Bottom of the lowest band, from local energies, in a tetragonal lattice with space group P4₂/mbc

A particle in the infinite continuum has H = −∇² + V, where

V = −C₁ − 0.6 C₂
C₁ = cos 2x cos z − cos 2y cos z
C₂ = sin 2x sin y − sin x sin 2y

The coordinates are the phases bᵢ·r of the cell's reciprocal basis, so ∇² = ∂x² + ∂y² + 0.75∂z², with energies in units of ħ²b₁²/2m. Reciprocal vectors G = (h, j, l) have integer entries, and |G|² = h² + j² + 0.75l². Bound the least energy E₀, which is measured from V's mean.

Bounds are rounded outwards (lower ones down, upper ones up). Percentages come from the printed numbers.

Term by term V ≥ −(1×2 + 0.6×2) = −3.2, and subdividing the cell proves V ≥ v = −2.18. To improve on E₀ ≥ −2.18, write H = (∇ + ∇S)†·(∇ + ∇S) + ε, with S real and periodic. Here ε = V + ∇²S − |∇S|² is the local energy of exp(−S). The first term is nonnegative and annihilates exp(−S), so min ε ≤ E₀ ≤ max ε (Barta).

Build S from C₁ and C₂. Each symmetrized wave C below has −∇²C = tC, so its coefficient in ∇Cᵢ·∇Cⱼ is that in CᵢCⱼ times (tᵢ + tⱼ − t)/2.

wave | t | size at most
C₁ | 4.75 | 2
C₂ | 5 | 2
C₃ = cos x cos y | 2 | 1
C₄ = cos 2z | 3 | 1
C₅ = cos 2x + cos 2y | 4 | 2
C₆ = sin 2x sin y cos z + sin x sin 2y cos z | 5.75 | 2
C₇ = cos 2x cos 2y | 8 | 1
C₈ = cos 3x cos y + cos x cos 3y | 10 | 2
C₉ = cos 2x cos 2y cos 2z | 11 | 1
C₁₀ = sin 3x sin 2y cos z + sin 2x sin 3y cos z | 13.75 | 2
C₁₁ = cos 4x + cos 4y | 16 | 2
C₁₂ = sin 4x sin y cos z + sin x sin 4y cos z | 17.75 | 2
C₁₃ = cos 3x cos 3y | 18 | 1
C₁₄ = cos 4x cos 2z + cos 4y cos 2z | 19 | 2
C₁₅ = cos 4x cos 2y + cos 2x cos 4y | 20 | 2

C₁² = 1/2 + (1/2) C₄ − C₇ − C₉ + (1/4) C₁₁ + (1/4) C₁₄, so |∇C₁|² = 19/8 + (13/8) C₄ − (3/4) C₇ + (3/4) C₉ − (13/16) C₁₁ − (19/16) C₁₄
C₁C₂ = (1/2) C₆ − (1/2) C₁₀ + (1/2) C₁₂, so ∇C₁·∇C₂ = C₆ + C₁₀ − 2 C₁₂
C₂² = 1/2 − (1/2) C₃ − (1/4) C₅ + (1/2) C₈ − (1/4) C₁₁ − (1/2) C₁₃ + (1/4) C₁₅, so |∇C₂|² = 5/2 − 2 C₃ − (3/4) C₅ + (3/4) C₁₁ + 2 C₁₃ − (5/4) C₁₅

For S = s₁C₁ + s₂C₂, ε has mean −2.375 s₁² − 2.5 s₂², and its terms include C₁ times −1 − 4.75 s₁ and C₂ times −0.6 − 5 s₂.

The coefficients −4/19 and −0.12 would make ∇²S cancel V. Tuned for a term-by-term estimate, S = −0.21 C₁ − 0.12 C₂ gives
ε = −0.1407375 − 0.0025 C₁ + 0.0288 C₃ − 0.0716625 C₄ + 0.0108 C₅ − 0.0504 C₆ + 0.033075 C₇ − 0.033075 C₉ − 0.0504 C₁₀ + 0.02503125 C₁₁ + 0.1008 C₁₂ − 0.0288 C₁₃ + 0.05236875 C₁₄ + 0.018 C₁₅.
The waves add up to at most 0.8161 in size, so E₀ ≥ −0.957.

Tuned for the true minimum, S = −0.18 C₁ − 0.11 C₂ gives
ε = −0.1072 − 0.145 C₁ − 0.05 C₂ + 0.0242 C₃ − 0.05265 C₄ + 0.009075 C₅ − 0.0396 C₆ + 0.0243 C₇ − 0.0243 C₉ − 0.0396 C₁₀ + 0.01725 C₁₁ + 0.0792 C₁₂ − 0.0242 C₁₃ + 0.038475 C₁₄ + 0.015125 C₁₅.
Subdivision proves −0.468 ≤ ε ≤ 0.30 everywhere.

Since min ε is concave in S, it can be maximized numerically, and then proved by subdivision. The listed waves join S in order of their terms' sizes in the last ε above. The shortfall is measured from the upper end of −0.14238 ≤ E₀ ≤ −0.14237, which Ritz's method and a Schur complement give in 571 fully symmetric functions (the ground state is positive, so it has that symmetry).

waves in S | rounded coefficients of C₁, C₂ | E₀ ≥ | relative shortfall | time
C₁ and C₂ | −0.18, −0.11 | −0.468 | 229% | 0.1 s
+ C₆, C₁₂ | −0.19, −0.11 | −0.356 | 150% | 0.2 s
+ C₄, C₁₀, C₁₄ | −0.21, −0.12 | −0.218 | 53% | 2.5 s
+ C₃, C₅, C₇, C₈, C₉, C₁₁, C₁₃, C₁₅ | −0.21, −0.12 | −0.170 | 19% | 0.8 s
+ 15 more from the previous row's ε | −0.21, −0.12 | −0.1488 | 4.5% | 1.6 s

Add one wave to C₁ and C₂ and optimize again, for six of the 13 others. C₄ with a rounded coefficient of −0.044 gives E₀ ≥ −0.346 (removing 37% of the shortfall), C₆ with −0.0065 gives −0.412 (17%), C₁₀ with −0.0023 gives −0.459 (2.8%), C₁₁ with 0.0038 gives −0.416 (16%), C₁₂ with 0.0035 gives −0.442 (8.0%) and C₁₄ with 0.0035 gives −0.416 (16%).

Second-order perturbation theory gives −1²×(1/2)/4.75 − 0.6²×(1/2)/5 ≈ −0.141263, which is provably too high, by about 0.78% of |E₀|.